Slowest relaxation of a stirred mixture of 4 species

N particles react by
2A ⇌ A + C, k = 4 forward, 2 back
2A ⇌ B + C, k = 2 forward, 1 back
A + B ⇌ 2B, k = 1 forward, 1 back
A + D ⇌ 2B, k = 1 forward, 1 back
2B ⇌ 2D, k = 1 forward, 1 back
2C ⇌ 2D, k = 3 forward, 12 back
at rates k·nn′/N, or k·n(n − 1)/N for like reactants. Bound the master equation's least nonzero decay rate Δ, over all compositions, as N → ∞.

All bounds are rounded outwards (lower ones down, upper ones up). The percentage width comes from the printed bounds.

Write dp/dt = −Hp/N. Detailed balance holds at A:B:C:D = 1:1:2:1, so H is similar to a sum of positive terms hᵢⱼ, one for each pair of particles. Two particles: H = [[12,−2,−1], [−8,2,0], [−4,0,1]] on AA,AC,BC; H = [[1,0,−2,0,0], [0,1,−2,0,0], [−1,−1,6,0,−2], [0,0,0,6,−24], [0,0,−2,−6,26]] on AB,AD,BB,CC,DD; and H = 0 on any other pair. So a pair term has norm at most 31.749.

Upper bounds. The fractions obey a′ = −8a² − ab + 2ac − ad + 2b² + 2bc, b′ = 2a² + ab + 2ad − 5b² − bc + 2d², c′ = 6a² − 2ac − bc − 6c² + 24d², d′ = −ad + 3b² + 6c² − 26d². Near an equilibrium, linear observables are eigenfunctions up to an error of order 1/√N, so each nonzero eigenvalue x of the linearized dynamics is at least Δ. Its matrix is minus the Jacobian. For example, by composition A:B:C:D,
1:1:2:1 has [[14,−7,−4,1], [−7,11,1,−6], [−8,2,27,−48], [1,−6,−24,53]]/5, x(25x³ − 525x² + 2313x − 2567) = 0, so Δ ≤ 1.741.

Lower bounds. H² sums products of pair terms that coincide (≥ 0), share one particle (T) or are disjoint (R ≥ 0). If T + tR ≥ κH for n particles and some fixed t, averaging over the n-subsets of N particles gives T + tR(n − 3)/(N − 3) ≥ κH(N − 2)/(n − 2). For large N the left side is at most H², so Δ ≥ κ/(n − 2).

Lower bounds on Δ as n grows. Knabe's version uses only the n-particle gap ε and the pair term's norm, and the other columns are κ/(n − 2):
n | largest matrix | gap ε of H ≥ | Knabe (ε − 31.749)/(n − 2) | t = 0 | t = 1 | t = 100 | seconds
3 | 20 | 0.2173 | none | fails (≈ −6.7) | fails (≈ −6.7) | fails (≈ −6.7) | 0.02
4 | 35 | 0.7016 | none | fails (≈ −3.2) | fails (≈ −2.5) | fails (≈ −0.14) | 0.02
5 | 56 | 1.388 | none | fails (≈ −1.9) | fails (≈ −1.2) | 1.60 | 0.03
7 | 120 | 3.325 | none | fails (≈ −0.98) | fails (≈ −0.11) | 1.696 | 0.05
10 | 286 | 7.757 | none | fails (≈ −0.42) | 0.570 | 1.719 | 0.3

So 1.719 ≤ Δ ≤ 1.741, a width of 1.3% of the upper bound. A worst state (uncertified) at n = 10, t = 100 has mean composition 19:23:39:19%, against 20:20:40:20% for the best equilibrium above.